# Decoupling the two spins with squares of Cholesky vectors: 6 electrons in 5 orbitals of ethynol

Ethynol (C₂H₂O, SMILES C#CO, with its heavy atoms numbered from the left). Bond lengths in Å: C1–C2 1.20; C2–O 1.30. We keep 6 electrons in 5 localized RHF/6-31G orbitals, and freeze the other 16. Filled in the mean field: 1 = σ(C2–O), 2 = p(O), 3 = π(C1–C2). Empty: 4 = π*(C1–C2), 5 = σ*(C2–O). The exchange integrals (pq|pq) listed below are rounded up, to keep the repulsion positive.

H = Σ h_pq E_pq + ½ Σ (pq|rs) (E_pq E_rs − δ_qr E_ps), where E_pq = a†_p↑ a_q↑ + a†_p↓ a_q↓. It is defined by these rounded integrals, in millihartree, with h_pq = h_qp and (pq|rs) = (qp|rs) = (rs|pq). Any others are zero.
h11 = −3897, h22 = −3068, h33 = −2142, h44 = −1944, h55 = −2588, h15 = 251, h23 = −158, h24 = −157, h34 = 377
(11|11) = 840, (11|22) = 638, (11|33) = 359, (11|44) = 426, (11|55) = 750, (22|22) = 746, (22|33) = 269, (22|44) = 327, (22|55) = 594, (33|33) = 486, (33|44) = 484, (33|55) = 382, (44|44) = 511, (44|55) = 448, (55|55) = 724
(12|12) = 60, (13|13) = 14, (14|14) = 22, (15|15) = 188, (23|23) = 7, (24|24) = 39, (25|25) = 29, (34|34) = 137, (35|35) = 18, (45|45) = 36
(11|15) = −83, (11|23) = 33, (11|24) = 49, (11|34) = −125, (22|15) = −162, (22|23) = 14, (22|24) = 111, (22|34) = −73, (33|15) = 71, (33|23) = −1, (33|24) = −43, (33|34) = 4, (44|15) = 69, (44|23) = 5, (44|24) = −34, (44|34) = −20, (55|15) = −48, (55|23) = 29, (55|24) = 41, (55|34) = −127
(12|13) = 14, (12|14) = −7, (12|25) = −30, (12|35) = 12, (12|45) = −26, (13|14) = −15, (13|25) = 2, (13|35) = 15, (13|45) = −20, (14|25) = −11, (14|35) = −17, (14|45) = 24, (15|23) = 8, (15|24) = −62, (15|34) = −32, (23|34) = −28, (24|34) = −8, (25|35) = 4, (25|45) = 2, (35|45) = −23

Proved bounds are rounded outwards, and the gaps between them come from the printed numbers. Means, estimates and other approximate numbers below are rounded one at a time, so a list of them can miss its exact total in the last digit, and one that shows as zero may just be small. The bounds and gains that are used to compare choices come from unrounded coefficients, so a proof with rounded ones can differ from them. Choices that are combined are tuned again together, so their gains do not simply add.

The aim is to bound the lowest energy E of 6 electrons from below. Every level has a state with three electrons of each spin. One spin then has 10 states, against 100 for both together. So the plan is to pay for the repulsion between opposite spins with squares, and to solve what is left for each spin exactly.

## A trial state

H is small enough to diagonalize numerically, so we use the ground state and its energy to choose a short trial state, allowing up to seven configurations and 26 determinants in all. For an upper bound, mix these configurations, where |2↑↓20⟩ means a†_1↑ a†_1↓ a†_2↑ a†_3↓ a†_4↑ a†_4↓ acting on the vacuum, and so on:
φ1 = |22200⟩
φ2 = |22020⟩
φ3 = |02202⟩
φ4 = |↑↑2↓↓⟩ − |↑↓2↑↓⟩ − |↓↑2↓↑⟩ + |↓↓2↑↑⟩
φ5 = |↑2↓↑↓⟩ − |↑2↓↓↑⟩ − |↓2↑↑↓⟩ + |↓2↑↓↑⟩
φ6 = |2↑↓20⟩ − |2↓↑20⟩
φ7 = |20220⟩
The determinant |22200⟩ has the energy −2·3897 − 2·3068 − 2·2142 + 840 + 746 + 486 + 4·638 + 4·359 + 4·269 − 2·60 − 2·14 − 2·7 = −11240. By the Slater–Condon rules, the lower triangle of ⟨φi|H + 11240|φj⟩ is
φ1: 0
φ2: 137, 841
φ3: 188, 0, 2472
φ4: −226, 0, −196, 8374
φ5: 98, −16, −16, −172, 6066
φ6: 16, −148, 0, 88, −20, 2002
φ7: 39, 7, 0, −196, 0, −178, 1841
Take ψ = 200 φ1 − 32 φ2 − 15 φ3 + 5 φ4 − 3 φ5 − 4 φ6 − 4 φ7. Then ⟨ψ|H + 11240|ψ⟩ = −1804288 and ⟨ψ|ψ⟩ = 41433, so E ≤ −11240 − 1804288/41433 ≤ −11283.5.

## The repulsion between the spins

For one spin, let δn1 be the occupation of orbital 1 less its value in φ1, let T12 = a†_1 a_2 + a†_2 a_1, and so on, and let X_pq be δn_p for p = q and T_pq for p < q. Then
H = −4604 + H↑ + H↓ + C, with C = Σ (pq|rs) X_pq↑ X_rs↓.
Here H↑ has all the terms that act only on up electrons, along with the mean field of the down electrons in φ1, and likewise H↓. Eliminate δn5, since the δn add up to zero, and factorize C by Cholesky's method, each time taking the largest remaining diagonal element among the T that excite φ1. With the vectors rounded, and their weights lowered to keep the rest positive,
C = 186 L1↑ L1↓ + 130 L2↑ L2↓ + 28 L3↑ L3↓ + 17 L4↑ L4↓ + 16 L5↑ L5↓ + 4 L6↑ L6↓ + C′
L1 = T15 − 0.19 δn1 − 0.61 δn2 + 0.63 δn3 + 0.62 δn4 + 0.04 T23 − 0.33 T24 − 0.17 T34
L2 = T34 − 0.03 δn1 + 0.26 δn2 + 1.15 δn3 + 0.96 δn4 − 0.2 T23 − 0.14 T24
L3 = T25 − 1.03 T12 + 0.07 T13 − 0.38 T14 + 0.14 T35 + 0.07 T45
L4 = T14 − T12 − 0.79 T13 − 0.02 T25 − 0.86 T35 + 1.38 T45
L5 = T24 − 0.26 δn1 + 2.3 δn2 − 1.51 δn3 − 1.2 δn4 − 0.04 T15 − 0.07 T23 − 0.01 T34
L6 = T35 + 0.29 T12 + 0.65 T13 − 0.18 T14 − 0.04 T25 − 0.64 T45
Exact elimination shows that the matrix of C′ is positive too, so C′ is a sum of more such terms.

## The plain squares

The square (L↑ + L↓)² shows that L↑ L↓ ≥ −½ L↑² − ½ L↓². Using this for every term cancels the repulsion within each spin too, and leaves each spin the one-electron operator
F = −3534.5 − 785 δn1 − 202.5 δn2 − 245 δn3 + 157.5 δn4 + 366.5 δn5 − 36 T15 − 77.5 T23 + 55 T24 + 16 T34
Its lowest eigenvalue, rounded down and checked in exact arithmetic, gives Onsager's bound, E ≥ −4604 − 2·3543.9 = −11691.8, which is about 408.3 below the upper bound. In φ1, each T_ia from a filled to an empty orbital has ⟨T_ia²⟩ = 1, so these squares have the mean Σ (ia|ia) = 22 + 188 + 39 + 29 + 137 + 18 = 433.

## Squares that nearly vanish

Let A be the anti-Hermitian partner of L, with a†_i a_a − a†_a a_i in place of each such T_ia, and no other terms. Then L + A annihilates φ1. For any w > 0 and any y,
w |L↑ + y A↑ + L↓/4w|² = ½ L↑ L↓ + w |L↑ + y A↑|² + L↓²/16w,
where |B|² = B†B, and the same square with the spins exchanged pays for the other half. The plain square has w = ¼ and y = 0. With y near 1, a larger w lowers φ1 less, but lowers the state that L excites more. Suppose that L has the weight K, and that the state excited by its first T lies Δ above φ1 in F. If nothing else mattered, the best values would be w = √(Δ² + K²)/4K and y = Δ/√(Δ² + K²), and would raise the bound by K + Δ − √(Δ² + K²).

That estimate takes each vector alone, and ignores all other states and terms. The last column is what each really adds to those above it, with every w and y tuned (computed, not proved).

| vector | K | Δ | estimated w | estimated gain | computed gain |
| --- | --- | --- | --- | --- | --- |
| L1 | 186 | 1151.5 | 1.6 | 171.1 | 182.0 |
| L2 | 130 | 402.5 | 0.8 | 109.5 | 93.0 |
| L3 | 28 | 569 | 5.1 | 27.3 | 32.2 |
| L4 | 17 | 942.5 | 13.9 | 16.8 | 14.3 |
| L5 | 16 | 360 | 5.6 | 15.6 | 26.8 |
| L6 | 4 | 611.5 | 38.2 | 4.0 | 3.0 |

Treat L1, L2, L3, L4, L5 and L6, and keep the plain squares for the rest. Each spin is then left with the matrix F − Σ K (w |L + y A|² + L²/16w − ½ L²). Rounding can spoil the best w and y, so for a proof we tune them three times, with different safety margins, and keep the best rounded set.
Tuning gives (w, y) = (0.67, 0.98) for L1, (w, y) = (0.53, 0.88) for L2, (w, y) = (1.08, 1.11) for L3, (w, y) = (0.74, 0.96) for L4, (w, y) = (0.37, 1.24) for L5 and (w, y) = (1.11, 0.97) for L6. With one spin's occupations written in a row, the lowest diagonal elements of its matrix are then about
11100: −3366, 11010: −3268, 10110: −3293, 11001: −3012, 10101: −3088, 01101: −2774, 10011: −3066, 00111: −2812
Its lowest eigenvector has a weight of about 0.01 on the mean field, and its lowest eigenvalue is at least −3368.6. So E ≥ −4604 − 2·3368.6 = −11341.2.

The lower bound is at most 57.7 below the upper bound. Evaluating each nonnegative part in ψ shows where that slack lies.

| part | slack |
| --- | --- |
| the squares for L1 | 13.8 |
| the squares for L2 | 4.9 |
| the squares for L3 | 4.8 |
| the squares for L4 | 5.8 |
| the squares for L5 | 6.0 |
| the squares for L6 | 0.6 |
| the plain squares for the rest of C | 7.9 |
| each spin's matrix, above its lowest eigenvalue | 13.9 |

We also tried measuring each X in the squares from a new centre, found by a numerical search. A proof with the new centres raises the bound by only about 7.0, so keep the simpler one.

## Result

So −11341.2 ≤ E ≤ −11283.5 is proved for this Hamiltonian. The window is 57.7 millihartree wide, against the 43.5 by which the upper bound lies below the mean-field determinant. Diagonalizing in floating point gives E ≈ −11285.7, which isn't part of the proof.

# The same method for 6 electrons in 5 orbitals of ethynol with its C2–O bond stretched to 1.55 Å

Ethynol (C₂H₂O, SMILES C#CO, with its heavy atoms numbered from the left), with its C2–O bond stretched from 1.30 to 1.55 Å. Bond lengths in Å: C1–C2 1.20. We keep 6 electrons in 5 localized RHF/6-31G orbitals, and freeze the other 16. Filled in the mean field: 1 = σ(C2–O), 2 = p(O), 3 = π(C1–C2). Empty: 4 = π*(C1–C2), 5 = σ*(C2–O). The exchange integrals (pq|pq) listed below are rounded up, to keep the repulsion positive.

H = Σ h_pq E_pq + ½ Σ (pq|rs) (E_pq E_rs − δ_qr E_ps), where E_pq = a†_p↑ a_q↑ + a†_p↓ a_q↓. It is defined by these rounded integrals, in millihartree, with h_pq = h_qp and (pq|rs) = (qp|rs) = (rs|pq). Any others are zero.
h11 = −3328, h22 = −2912, h33 = −2057, h44 = −1796, h55 = −2607, h15 = 229, h23 = −88, h24 = −109, h34 = 332
(11|11) = 700, (11|22) = 581, (11|33) = 339, (11|44) = 380, (11|55) = 668, (22|22) = 762, (22|33) = 241, (22|44) = 273, (22|55) = 568, (33|33) = 484, (33|44) = 487, (33|55) = 365, (44|44) = 513, (44|55) = 408, (55|55) = 680
(12|12) = 40, (13|13) = 14, (14|14) = 22, (15|15) = 196, (23|23) = 3, (24|24) = 19, (25|25) = 26, (34|34) = 141, (35|35) = 17, (45|45) = 31
(11|15) = −55, (11|23) = 18, (11|24) = 30, (11|34) = −112, (22|15) = −178, (22|23) = 7, (22|24) = 82, (22|34) = −62, (33|15) = 86, (33|23) = −3, (33|24) = −29, (44|15) = 92, (44|23) = −1, (44|24) = −28, (44|34) = −11, (55|15) = −33, (55|23) = 16, (55|24) = 30, (55|34) = −120
(12|13) = 10, (12|14) = −7, (12|25) = −26, (12|35) = 8, (12|45) = −15, (13|14) = −16, (13|25) = 1, (13|35) = 14, (13|45) = −19, (14|25) = −6, (14|35) = −17, (14|45) = 24, (15|23) = 6, (15|24) = −44, (15|34) = −38, (23|34) = −18, (24|34) = −6, (25|35) = 2, (25|45) = 2, (35|45) = −21

The aim is to bound the lowest energy E of 6 electrons from below. Every level has a state with three electrons of each spin. One spin then has 10 states, against 100 for both together.

## A trial state

H is small enough to diagonalize numerically, so we use the ground state and its energy to choose a short trial state, allowing up to seven configurations and 26 determinants in all. For an upper bound, mix these configurations, where |2↑↓20⟩ means a†_1↑ a†_1↓ a†_2↑ a†_3↓ a†_4↑ a†_4↓ acting on the vacuum, and so on:
φ1 = |22200⟩
φ2 = |02202⟩
φ3 = |22020⟩
φ4 = |↑↑2↓↓⟩ − |↑↓2↑↓⟩ − |↓↑2↓↑⟩ + |↓↓2↑↑⟩
φ5 = |↑2↓↑↓⟩ − |↑2↓↓↑⟩ − |↓2↑↑↓⟩ + |↓2↑↓↑⟩
φ6 = |02022⟩
φ7 = |2↑↓20⟩ − |2↓↑20⟩
The determinant |22200⟩ has the energy −2·3328 − 2·2912 − 2·2057 + 700 + 762 + 484 + 4·581 + 4·339 + 4·241 − 2·40 − 2·14 − 2·3 = −10118. By the Slater–Condon rules, the lower triangle of ⟨φi|H + 10118|φj⟩ is
φ1: 0
φ2: 196, 1496
φ3: 141, 0, 795
φ4: −164, −146, 0, 6270
φ5: 110, 0, 0, −114, 4040
φ6: 0, 141, 196, 0, 110, 2287
φ7: 12, 0, −102, 114, −28, 0, 1960
Take ψ = 200 φ1 − 25 φ2 − 35 φ3 + 4 φ4 − 5 φ5 + 5 φ6 − 3 φ7. Then ⟨ψ|H + 10118|ψ⟩ = −2346376 and ⟨ψ|ψ⟩ = 42057, so E ≤ −10118 − 2346376/42057 ≤ −10173.7.

## The repulsion between the spins

For one spin, let δn1 be the occupation of orbital 1 less its value in φ1, let T12 = a†_1 a_2 + a†_2 a_1, and so on, and let X_pq be δn_p for p = q and T_pq for p < q. Then
H = −4268 + H↑ + H↓ + C, with C = Σ (pq|rs) X_pq↑ X_rs↓.
Eliminate δn5, since the δn add up to zero, and factorize C by Cholesky's method, each time taking the largest remaining diagonal element among the T that excite φ1. With the vectors rounded, and their weights lowered to keep the rest positive,
C = 193 L1↑ L1↓ + 132 L2↑ L2↓ + 25 L3↑ L3↓ + 20 L4↑ L4↓ + 8 L5↑ L5↓ + 4 L6↑ L6↓ + C′
L1 = T15 − 0.11 δn1 − 0.74 δn2 + 0.61 δn3 + 0.64 δn4 + 0.03 T23 − 0.22 T24 − 0.19 T34
L2 = T34 + 0.03 δn1 + 0.23 δn2 + 1.06 δn3 + 0.99 δn4 − 0.01 T15 − 0.13 T23 − 0.1 T24
L3 = T25 − T12 + 0.04 T13 − 0.23 T14 + 0.08 T35 + 0.08 T45
L4 = T14 − 0.62 T12 − 0.76 T13 − 0.01 T25 − 0.8 T35 + 1.18 T45
L5 = T24 − 0.51 δn1 + 2.83 δn2 − 2.29 δn3 − 2.13 δn4 − 0.2 T15 − 0.05 T23 − 0.1 T34
L6 = T35 + 0.02 T12 + 0.44 T13 − 0.13 T14 − 0.04 T25 − 0.56 T45
Exact elimination shows that the matrix of C′ is positive too, so C′ is a sum of more such terms.

## The plain squares

The square (L↑ + L↓)² shows that L↑ L↓ ≥ −½ L↑² − ½ L↓². Using this for every term cancels the repulsion within each spin too, and leaves each spin the one-electron operator
F = −3135.5 − 574 δn1 − 169 δn2 − 258.5 δn3 + 121 δn4 + 120 δn5 − 27 T15 − 49 T23 + 41.5 T24 + 8 T34
Its lowest eigenvalue, rounded down and checked in exact arithmetic, gives Onsager's bound, E ≥ −4268 − 2·3142.4 = −10552.8, which is about 379.1 below the upper bound. In φ1, each T_ia from a filled to an empty orbital has ⟨T_ia²⟩ = 1, so these squares have the mean Σ (ia|ia) = 22 + 196 + 19 + 26 + 141 + 17 = 421.

## Squares that nearly vanish

The last column is what each really adds to those above it, with every w and y tuned (computed, not proved).

| vector | K | Δ | estimated w | estimated gain | computed gain |
| --- | --- | --- | --- | --- | --- |
| L1 | 193 | 694 | 0.9 | 166.7 | 167.7 |
| L2 | 132 | 379.5 | 0.8 | 109.7 | 95.4 |
| L3 | 25 | 289 | 2.9 | 23.9 | 25.4 |
| L4 | 20 | 695 | 8.7 | 19.7 | 21.9 |
| L5 | 8 | 290 | 9.1 | 7.9 | 18.5 |
| L6 | 4 | 378.5 | 23.7 | 4.0 | 2.9 |

Treat L1, L2, L3, L4, L5 and L6, and keep the plain squares for the rest.
Tuning gives (w, y) = (0.57, 0.95) for L1, (w, y) = (0.55, 0.9) for L2, (w, y) = (0.99, 1.1) for L3, (w, y) = (0.85, 1) for L4, (w, y) = (0.35, 1.37) for L5 and (w, y) = (1.06, 0.96) for L6. With one spin's occupations written in a row, the lowest diagonal elements of its matrix are then about
11100: −2974, 11010: −2912, 10110: −2909, 11001: −2852, 10101: −2935, 10011: −2921, 01011: −2766, 00111: −2789
Its lowest eigenvector has a weight of about 0.99 on the mean field, and its lowest eigenvalue is at least −2977. So E ≥ −4268 − 2·2977 = −10222.

The lower bound is at most 48.3 below the upper bound.

| part | slack |
| --- | --- |
| the squares for L1 | 8.6 |
| the squares for L2 | 2.6 |
| the squares for L3 | 4.7 |
| the squares for L4 | 5.5 |
| the squares for L5 | 3.9 |
| the squares for L6 | 0.6 |
| the plain squares for the rest of C | 8.3 |
| each spin's matrix, above its lowest eigenvalue | 14.1 |

We also tried measuring each X in the squares from a new centre, found by a numerical search. A proof with the new centres raises the bound by only about 5.8, so keep the simpler one.

## Result

So −10222.0 ≤ E ≤ −10173.7 is proved for this Hamiltonian. The window is 48.3 millihartree wide, against the 55.7 by which the upper bound lies below the mean-field determinant. Diagonalizing in floating point gives E ≈ −10175.4, which isn't part of the proof.

# The same method for 6 electrons in 5 orbitals of ethynol with its C2–O bond stretched to 2.70 Å

Ethynol (C₂H₂O, SMILES C#CO, with its heavy atoms numbered from the left), with its C2–O bond stretched from 1.30 to 2.70 Å. Bond lengths in Å: C1–C2 1.20. We keep 6 electrons in 5 localized RHF/6-31G orbitals, and freeze the other 16. Filled in the mean field: 1 = σ(C2–O), 2 = p(O), 3 = π(C1–C2). Empty: 4 = π*(C1–C2), 5 = σ*(C2–O). The exchange integrals (pq|pq) listed below are rounded up, to keep the repulsion positive.

H = Σ h_pq E_pq + ½ Σ (pq|rs) (E_pq E_rs − δ_qr E_ps), where E_pq = a†_p↑ a_q↑ + a†_p↓ a_q↓. It is defined by these rounded integrals, in millihartree, with h_pq = h_qp and (pq|rs) = (qp|rs) = (rs|pq). Any others are zero.
h11 = −2311, h22 = −2541, h33 = −1786, h44 = −1463, h55 = −2339, h15 = 222, h23 = −3, h24 = −13, h34 = 208
(11|11) = 459, (11|22) = 436, (11|33) = 290, (11|44) = 310, (11|55) = 480, (22|22) = 796, (22|33) = 159, (22|44) = 165, (22|55) = 496, (33|33) = 481, (33|44) = 488, (33|55) = 293, (44|44) = 516, (44|55) = 315, (55|55) = 522
(12|12) = 18, (13|13) = 15, (14|14) = 24, (15|15) = 226, (23|23) = 1, (24|24) = 1, (25|25) = 23, (34|34) = 143, (35|35) = 13, (45|45) = 22
(11|15) = −8, (11|23) = 1, (11|24) = 3, (11|34) = −82, (22|15) = −231, (22|23) = −1, (22|24) = 11, (22|34) = −30, (33|15) = 121, (33|23) = −1, (33|24) = −3, (44|15) = 135, (44|23) = −1, (44|24) = −3, (44|34) = −3, (55|15) = −38, (55|24) = 4, (55|34) = −85
(12|13) = 1, (12|14) = −1, (12|25) = −19, (12|35) = 1, (12|45) = −2, (13|14) = −16, (13|35) = 13, (13|45) = −16, (14|35) = −15, (14|45) = 22, (15|23) = 1, (15|24) = −6, (15|34) = −50, (23|34) = −1, (24|34) = −1, (25|45) = 1, (35|45) = −15

The aim is to bound the lowest energy E of 6 electrons from below. Every level has a state with three electrons of each spin. One spin then has 10 states, against 100 for both together.

## A trial state

H is small enough to diagonalize numerically, so we use the ground state and its energy to choose a short trial state, allowing up to seven configurations and 26 determinants in all. For an upper bound, mix these configurations, where |↑220↓⟩ means a†_1↑ a†_2↑ a†_2↓ a†_3↑ a†_3↓ a†_5↓ acting on the vacuum, and so on:
φ1 = |22200⟩
φ2 = |02202⟩
φ3 = |22020⟩
φ4 = |02022⟩
φ5 = |↑2↑↓↓⟩ + |↑2↓↑↓⟩ − 2|↑2↓↓↑⟩ − 2|↓2↑↑↓⟩ + |↓2↑↓↑⟩ + |↓2↓↑↑⟩
φ6 = |↑220↓⟩ − |↓220↑⟩
φ7 = |20202⟩
The determinant |22200⟩ has the energy −2·2311 − 2·2541 − 2·1786 + 459 + 796 + 481 + 4·436 + 4·290 + 4·159 − 2·18 − 2·15 − 2·1 = −8068. By the Slater–Condon rules, the lower triangle of ⟨φi|H + 8068|φj⟩ is
φ1: 0
φ2: 226, 253
φ3: 143, 0, 767
φ4: 0, 143, 226, 1028
φ5: 90, −96, −96, 90, 2352
φ6: 0, −60, 0, 0, −6, 684
φ7: 23, 18, 0, 0, 0, 38, 402
Take ψ = 50 φ1 − 30 φ2 − 9 φ3 + 5 φ4 − 2 φ5 − 2 φ6 − φ7. Then ⟨ψ|H + 8068|ψ⟩ = −584959 and ⟨ψ|ψ⟩ = 3563, so E ≤ −8068 − 584959/3563 ≤ −8232.1.

## The repulsion between the spins

For one spin, let δn1 be the occupation of orbital 1 less its value in φ1, let T12 = a†_1 a_2 + a†_2 a_1, and so on, and let X_pq be δn_p for p = q and T_pq for p < q. Then
H = −3506 + H↑ + H↓ + C, with C = Σ (pq|rs) X_pq↑ X_rs↓.
Eliminate δn5, since the δn add up to zero, and factorize C by Cholesky's method, each time taking the largest remaining diagonal element among the T that excite φ1. Stop when that element is 2 millihartree or less. With the vectors rounded, and their weights lowered to keep the rest positive,
C = 222 L1↑ L1↓ + 131 L2↑ L2↓ + 23 L3↑ L3↓ + 22 L4↑ L4↓ + 3 L5↑ L5↓ + C′
L1 = T15 + 0.13 δn1 − 0.85 δn2 + 0.7 δn3 + 0.77 δn4 − 0.03 T24 − 0.22 T34
L2 = T34 + 0.07 δn1 + 0.1 δn2 + 0.9 δn3 + 0.9 δn4 − 0.01 T15 − 0.01 T23 − 0.02 T24
L3 = T14 − 0.04 T12 − 0.67 T13 − 0.63 T35 + 0.92 T45
L4 = T25 − 0.83 T12 + 0.04 T45
L5 = T35 + 0.11 T12 + 0.85 T13 − 0.13 T14 − 0.43 T45
Exact elimination shows that the matrix of C′ is positive too, so C′ is a sum of more such terms.

## The plain squares

The square (L↑ + L↓)² shows that L↑ L↓ ≥ −½ L↑² − ½ L↓². Using this for every term cancels the repulsion within each spin too, and leaves each spin the one-electron operator
F = −2496 − 312 δn1 − 178.5 δn2 − 252.5 δn3 + 110 δn4 − 204 δn5 + T15 − 4 T23 + 5.5 T24 + T34
Its lowest eigenvalue, rounded down and checked in exact arithmetic, gives Onsager's bound, E ≥ −3506 − 2·2521.8 = −8549.6, which is about 317.5 below the upper bound. In φ1, each T_ia from a filled to an empty orbital has ⟨T_ia²⟩ = 1, so these squares have the mean Σ (ia|ia) = 24 + 226 + 1 + 23 + 143 + 13 = 430.

## Squares that nearly vanish

The last column is what each really adds to those above it, with every w and y tuned (computed, not proved).

| vector | K | Δ | estimated w | estimated gain | computed gain |
| --- | --- | --- | --- | --- | --- |
| L1 | 222 | 108 | 0.3 | 83.1 | 5.4 |
| L2 | 131 | 362.5 | 0.7 | 108.1 | 94.1 |
| L3 | 23 | 422 | 4.6 | 22.4 | 9.3 |
| L4 | 22 | −25.5 | no room | no room | 9.3 |
| L5 | 3 | 48.5 | 4.0 | 2.9 | 0.5 |

Treat L2, L3 and L4, and keep the plain squares for the rest.
Tuning gives (w, y) = (0.45, 0.99) for L2, (w, y) = (0.31, 0.77) for L3 and (w, y) = (0.38, −0.97) for L4. With one spin's occupations written in a row, the lowest diagonal elements of its matrix are then about
11100: −2465, 11010: −2345, 10110: −2213, 11001: −2457, 10101: −2461, 01101: −2342, 10011: −2345, 01011: −2234
Its lowest eigenvector has a weight of about 1.00 on the mean field, and its lowest eigenvalue is at least −2465. So E ≥ −3506 − 2·2465 = −8436.

The lower bound is at most 203.9 below the upper bound.

| part | slack |
| --- | --- |
| the squares for L2 | 6.9 |
| the squares for L3 | 11.5 |
| the squares for L4 | 56.2 |
| the plain squares for the rest of C | 53.8 |
| each spin's matrix, above its lowest eigenvalue | 75.5 |

## Recentring

Each spin can now move away from the mean field without paying for the repulsion between the two spins' displacements. To make it pay, measure each X from a new centre x. Then
C = Σ (pq|rs) [(X↑ − x)_pq (X↓ − x)_rs + x_pq (X↑ + X↓ − x)_rs].
Treat the first term as before, with the same A, and give each spin its own linear term and half of the constant. The best centres are the means of the X in the lowest state, or mixture of states, that results.

In the present eigenvector, the largest means are about 0.06 for T15, −0.04 for T24 and −0.02 for T34. With every vector treated, and the centres tuned to suit, going back to the plain square would lose about 68.0 for L1 and 1.7 for L5 (computed, not proved). So treat L1 too. For that choice, a numerical search leads to the centres −0.18 for δn1, −0.23 for δn2, −0.17 for δn3, 0.01 for δn4, 0.57 for δn5, −0.04 for T15, 0.38 for T23, −0.02 for T24 and 0.15 for T34.
Tuning gives (w, y) = (0.27, 0.44) for L1, (w, y) = (0.6, 0.99) for L2, (w, y) = (0.35, 0.95) for L3 and (w, y) = (0.26, 0.31) for L4. With one spin's occupations written in a row, the lowest diagonal elements of its matrix are then about
11100: −2405, 11010: −2359, 11001: −2401, 10101: −2404, 01101: −2404, 10011: −2363, 01011: −2378, 00111: −2209
Its lowest eigenvector has a weight of about 0.00 on the mean field, and its lowest eigenvalue is at least −2407.1. So E ≥ −3506 − 2·2407.1 = −8320.2.

The lower bound is at most 88.1 below the upper bound.

| part | slack |
| --- | --- |
| the squares for L1 | 5.0 |
| the squares for L2 | 3.1 |
| the squares for L3 | 10.8 |
| the squares for L4 | 15.1 |
| the plain squares for the rest of C | 45.2 |
| each spin's matrix, above its lowest eigenvalue | 8.9 |

## Result

So −8320.2 ≤ E ≤ −8232.1 is proved for this Hamiltonian. The window is 88.1 millihartree wide, against the 164.1 by which the upper bound lies below the mean-field determinant. Diagonalizing in floating point gives E ≈ −8233.2, which isn't part of the proof.